An electron and a repulsive charge in a disc with a magnetic field and a flux line: local-energy bounds

In effective atomic units, H = ½(−i∇ + A)² + 1/r acts in the 2D continuum region r < 6, with ψ = 0 at r = 6. The vector potential A_φ = 0.025r + 0.5/r describes a uniform field B = 0.05 and a line of 0.5 flux quanta at the centre. States go as e^(imφ). The wave function is regular at r = 0. Bound E, the second level with m = 1, from both sides. Levels are counted within that sector.

Bounds, including intermediate ones, are rounded outwards (lower ones down, upper ones up). Gaps and shortfalls come from the printed numbers.

Here ½(m/r + A_φ)² = 1.125/r² + 0.0375 + 0.0003125r², so the kinetic energy has angular momentum 3/2. Since 1/r + 0.0375 + 0.0003125r² ≥ 0.215, and the second level without it is at least 0.8288, E ≥ 1.043.

Put r = 6x and write the radial function as r^(3/2) f(x). On 0 < x < 1,
  Hf = [−100x f″ − 400f′ + (1200 + 270x + 81x³)f]/(7200x).
The boundary condition is f(1) = 0. Any such f with one simple node and a bounded local energy e = Hf/f is the second eigenfunction of H − e, with eigenvalue 0, so E lies between the extremes of e. The node is put at x = 5/8. For e to stay finite, f needs f′(0) = 3f(0) (the cusp), f″(1) = −4f′(1) and f″(5/8) = −(32/5)f′(5/8).

The simplest choice is f = 200 + 600x − 3707x² + 4711x³ − 1836x⁴ + 32x⁵ = (1 − x)(5 − 8x)(40 + 224x − 223x² + 4x³). Then e = (896200 − 223120x − 52170x² + 19224x³ − 18063x⁴ + 324x⁵)/(288000 + 1612800x − 1605600x² + 28800x³), which is least near x = 0.59 and greatest at x = 0, so 1.08 ≤ E ≤ 3.12.

Degree 6 allows:
  f = (1 − x)(5 − 8x)(35 + 196x + 333x² − 926x³ + 416x⁴) = 175 + 525x − 603x² − 7391x³ + 16782x⁴ − 12816x⁵ + 3328x⁶,
  f′ = 525 − 1206x − 22173x² + 67128x³ − 64080x⁴ + 19968x⁵,
  f″ = −1206 − 44346x + 201384x² − 256320x³ + 99840x⁴,
  7200x·Hf = 1280250x + 12721950x² − 56007435x³ + 69449355x⁴ − 28868103x⁵ − 65391x⁶ + 2257902x⁷ − 1038096x⁸ + 269568x⁹,
  e = (85350 + 1070040x − 1088285x² + 88352x³ + 46431x⁴ − 25002x⁵ + 11232x⁶)/(84000 + 470400x + 799200x² − 2222400x³ + 998400x⁴).
Expand both polynomials in x^j(1 − x)^(6 − j):
j | numerator | denominator | ratio
0 | 85350 | 84000 | 1.016
1 | 1582140 | 974400 | 1.624
2 | 5542165 | 4411200 | 1.256
3 | 8142612 | 7358400 | 1.107
4 | 5762427 | 5090400 | 1.132
5 | 1842076 | 1382400 | 1.333
6 | 188118 | 129600 | 1.452
The denominators are positive, so f has no other zero and e is a weighted mean of the ratios. Rows 0 and 1 prove 1.016 ≤ E ≤ 1.624. Subdivision sharpens that to 1.016 ≤ E ≤ 1.452, with e least at x = 0.

Degree 8 does better:
  f = (1 − x)(5 − 8x)(45 + 252x + 346x² − 253x³ − 1517x⁴ + 1647x⁵ − 448x⁶) = 225 + 675x − 1186x² − 3747x³ − 1528x⁴ + 25932x⁵ − 35787x⁶ + 19000x⁷ − 3584x⁸,
  f′ = 675 − 2372x − 11241x² − 6112x³ + 129660x⁴ − 214722x⁵ + 133000x⁶ − 28672x⁷,
  f″ = −2372 − 22482x − 18336x² + 518640x³ − 1073610x⁴ + 798000x⁵ − 200704x⁶,
  7200x·Hf = 2056750x + 5503650x² − 519995x³ − 106518615x⁴ + 223859574x⁵ − 169246267x⁶ + 44552942x⁷ + 2929692x⁸ − 3866427x⁹ + 1539000x¹⁰ − 290304x¹¹,
  e = (411350 + 2170240x + 4880465x² − 12086898x³ + 5537236x⁴ − 113403x⁵ − 243837x⁶ + 133407x⁷ − 36288x⁸)/(324000 + 1814400x + 2491200x² − 1821600x³ − 10922400x⁴ + 11858400x⁵ − 3225600x⁶).
Expand both polynomials in x^j(1 − x)^(8 − j):
j | numerator | denominator | ratio
0 | 411350 | 324000 | 1.270
1 | 5461040 | 4406400 | 1.239
2 | 31589945 | 24264000 | 1.302
3 | 85806532 | 69372000 | 1.237
4 | 123062621 | 103521600 | 1.189
5 | 97769861 | 81424800 | 1.201
6 | 42070205 | 33141600 | 1.269
7 | 8785248 | 6566400 | 1.338
8 | 652272 | 518400 | 1.258
Rows 4 and 7, rounded outwards, prove 1.188 ≤ E ≤ 1.338. Subdivision sharpens that to 1.222 ≤ E ≤ 1.291, with e least near x = 0.52.

The next level in the sector is Δ ≈ 0.880 higher. Polynomials that share a numerical solution's node, near x = 0.6205, are fitted to flatten e about its energy. Checked exactly, they give:
degree | lower | upper | gap/Δ | seconds
7 | 1.15 | 1.37 | 0.25 | 0.01
9 | 1.240 | 1.253 | 0.015 | 0.02
11 | 1.24684 | 1.24727 | 4.9e-4 | 0.03
13 | 1.247048 | 1.247064 | 1.8e-5 | 0.03
16 | 1.247055629 | 1.247055668 | 4.4e-8 | 0.07

At E ≈ 1.247 the eigenfunction's series begins 1 + 3x − 5.11x² − 17.9x³ + 8.24x⁴ + 41.5x⁵, and f/225 begins 1 + 3x − 5.27x² − 16.7x³ − 6.79x⁴ + 115x⁵. The printed f of degree 8 has ⟨r⟩ ≈ 3.303, against 3.321 for the eigenfunction (both uncertified). Its bounds are 0.078 Δ apart, while its mean energy is only 1.5e-4 Δ below E (from unrounded values). With the node held at 5/8, the fit of degree 16 gives only 1.228 ≤ E ≤ 1.277, a gap of 0.056 Δ. The comparison bound falls short of the best upper bound by 0.23 Δ (potential's minimum).

Local-energy bounds on the same level as the outer wall moves:
outer wall's r | lower | upper
4.2 | 2.27521 | 2.27522
5.4 | 1.48411 | 1.48412
6 | 1.24705 | 1.24706
7.8 | 0.82145 | 0.82146